Thermal magnetization of the spin-½ anisotropic XY antiferromagnet in a field on the chain at T = 4

The infinite chain has a site at each integer. Bonds join sites that differ by 1. Each site has Pauli matrices X, Y, Z, and H is the sum of 2 XᵢXⱼ + YᵢYⱼ over bonds and −Zᵢ over sites. Bound ⟨Z₁⟩, where spin 1 is on the site at 0, in any equilibrium state at temperature T = 4 that has all of H's symmetries.

Bounds are rounded outwards (lower ones down, upper ones up), unless marked "about". Gaps come from the printed numbers.

In equilibrium no local operator a can lower the free energy, which gives the energy–entropy balance ⟨a†[H,a]⟩/T ≥ ⟨a†a⟩ ln(⟨a†a⟩/⟨aa†⟩). The right side is convex, and so at least its tangent (1 + t)⟨a†a⟩ − c⟨aa†⟩ whenever c ≥ eᵗ.

Let spins 2, 3 and 4 be those at positions 1, −1 and 2. Then [H, X₁] = −2iZ₁Y₂ − 2iZ₁Y₃ − 2iY₁ and [H, Z₁] = −4iY₁X₂ − 4iY₁X₃ + 2iX₁Y₂ + 2iX₁Y₃, and so on. Symmetry, with complex conjugation, reduces the averages needed below to m₁ = ⟨Z₁⟩, m₂ = ⟨X₁X₂⟩, m₃ = ⟨Y₁Y₂⟩, m₄ = ⟨Z₁Z₂⟩, m₅ = ⟨Z₁Y₂Y₃⟩, m₆ = ⟨Z₁X₂X₃⟩, m₇ = ⟨Y₁Y₂Z₃⟩, m₈ = ⟨X₁X₂Z₃⟩, m₉ = ⟨X₂X₃⟩ and m₁₀ = ⟨Y₂Y₃⟩. Each inequality is scaled to whole numbers.

For a lower bound:
a = X₂ + iY₂ − X₁ − iY₁ has ⟨a†a⟩ = 4 − 4m₁ − 2m₂ − 2m₃, ⟨aa†⟩ = 4 + 4m₁ − 2m₂ − 2m₃ and ⟨a†[H,a]⟩ = −8 + 20m₁ − 12m₂ − 4m₃ − 12m₄ + 4m₅ + 8m₆, and with t = 1/8, c = 17/15 gives −118 + 842m₁ − 181m₂ − 61m₃ − 180m₄ + 60m₅ + 120m₆ ≥ 0.
a = X₁X₂ + iX₁Y₂ + iY₁X₂ − Y₁Y₂ has ⟨a†a⟩ = 4 − 8m₁ + 4m₄, ⟨aa†⟩ = 4 + 8m₁ + 4m₄ and ⟨a†[H,a]⟩ = −16 + 32m₁ − 20m₂ − 4m₃ − 16m₄ + 8m₇ + 16m₈, and with t = 1/2, c = 5/3 gives −10 + 100m₁ − 15m₂ − 3m₃ − 10m₄ + 6m₇ + 12m₈ ≥ 0.
a = X₂ + iY₂ − X₁Z₂ + iZ₁Y₂ has ⟨a†a⟩ = 4 − 2m₂ − 2m₄, ⟨aa†⟩ = 4 + 4m₁ + 2m₂ + 2m₄ and ⟨a†[H,a]⟩ = 4 + 4m₁ − 24m₂ − 8m₃ + 4m₄ − 8m₆ − 8m₈ + 8m₉, and with t = 1, c = 11/4 gives 8 + 24m₁ + 7m₂ − 4m₃ + 21m₄ − 4m₆ − 4m₈ + 4m₉ ≥ 0.
a = Z₂ − iX₁Y₂ + iY₁X₂ − Z₁ has ⟨a†a⟩ = 4 − 4m₂ − 4m₃ − 4m₄, ⟨aa†⟩ = 4 + 4m₂ + 4m₃ − 4m₄ and ⟨a†[H,a]⟩ = 24 − 40m₂ − 32m₃ − 24m₄ + 16m₉ + 8m₁₀, and with t = 2, c = 15/2 gives 12 + 16m₂ + 17m₃ − 12m₄ + 2m₉ + m₁₀ ≥ 0.
The positive operator (1 + X₁X₃)(1 − Y₁Y₂Z₃) gives 1 + m₂ − m₅ − m₇ ≥ 0.
Added with weights 1, 10, 18, 9, 58, these make 92 + 2274m₁ − 3m₂ − 10m₃ − 10m₄ + 2m₅ + 48m₆ + 2m₇ + 48m₈ + 90m₉ + 9m₁₀ ≥ 0. As no m exceeds 1 in size, m₁ ≥ −157/1137, about −0.138.

For an upper bound:
a = Z₂ − X₁X₂ + Z₁ − Z₁Z₂ has ⟨a†a⟩ = 4 − 4m₁ − 2m₃ + 2m₄, ⟨aa†⟩ = 4 − 4m₁ − 2m₃ + 2m₄ and ⟨a†[H,a]⟩ = −16m₂ − 12m₃ − 4m₅ − 8m₆ + 8m₇ + 16m₈ + 8m₁₀, and with t = 0, c = 1 gives −4m₂ − 3m₃ − m₅ − 2m₆ + 2m₇ + 4m₈ + 2m₁₀ ≥ 0.
a = Z₂ + Y₁Y₂ + Z₁ − Z₁Z₂ has ⟨a†a⟩ = 4 − 4m₁ + 2m₂ + 2m₄, ⟨aa†⟩ = 4 − 4m₁ + 2m₂ + 2m₄ and ⟨a†[H,a]⟩ = −24m₂ − 8m₃ + 4m₅ + 8m₆ + 8m₇ + 16m₈ − 16m₉, and with t = 0, c = 1 gives −6m₂ − 2m₃ + m₅ + 2m₆ + 2m₇ + 4m₈ − 4m₉ ≥ 0.
a = X₁X₂ − iX₁Y₂ − iY₁X₂ − Y₁Y₂ has ⟨a†a⟩ = 4 + 8m₁ + 4m₄, ⟨aa†⟩ = 4 − 8m₁ + 4m₄ and ⟨a†[H,a]⟩ = 16 + 32m₁ − 20m₂ − 4m₃ + 16m₄ − 8m₇ − 16m₈, and with t = 3/2, c = 9/2 gives 12 − 48m₁ − 5m₂ − m₃ + 12m₄ − 2m₇ − 4m₈ ≥ 0.
a = −iY₂ + X₁Z₂ − iY₁ + Z₁X₂ has ⟨a†a⟩ = 4 − 4m₂ + 4m₃ + 4m₄, ⟨aa†⟩ = 4 + 4m₂ + 4m₃ − 4m₄ and ⟨a†[H,a]⟩ = 16 + 16m₁ − 32m₂ + 8m₃ + 16m₄ + 16m₉ − 8m₁₀, and with t = 3/2, c = 9/2 gives 6 + 2m₁ + 10m₂ + 5m₃ − 12m₄ + 2m₉ − m₁₀ ≥ 0.
Added with weights 1, 1, 2, 2, these make 36 − 92m₁ + 3m₃ ≥ 0. As no m exceeds 1 in size, m₁ ≤ 39/92, about 0.424.

Imposing this for every a on k connected sites, at 12 equally spaced t up to ±2.2, with stationarity and positive density matrices on k + 1 sites, is a semidefinite program. Gaps are relative to a 14-site cluster's uncertified 0.19.
k | shapes of k sites | unknown averages | m₁ ≥ | m₁ ≤ | gap | time
1 | 1 | 4 | −0.215 | 0.474 | 363% | 0.06 s
2 | 1 | 12 | 0.013 | 0.351 | 178% | 0.1 s
3 | 1 | 37 | 0.100 | 0.269 | 89% | 0.6 s
4 | 1 | 123 | 0.149 | 0.235 | 45% | 41 s

At k = 3, the range is [−0.930, 0.930] without the balance inequalities, [0.064, 0.421] with only the negative t, [0.089, 0.269] with only the positive t, and [0.093, 0.286] with four t up to ±1.8. Leaving out stationarity gives [0.090, 0.277]. At other temperatures, with the t spaced to suit, it is [0.054, 0.068] at T = 16, [0.089, 0.141] at T = 8, [0.053, 0.412] at T = 2 and [0.014, 0.510] at T = 1.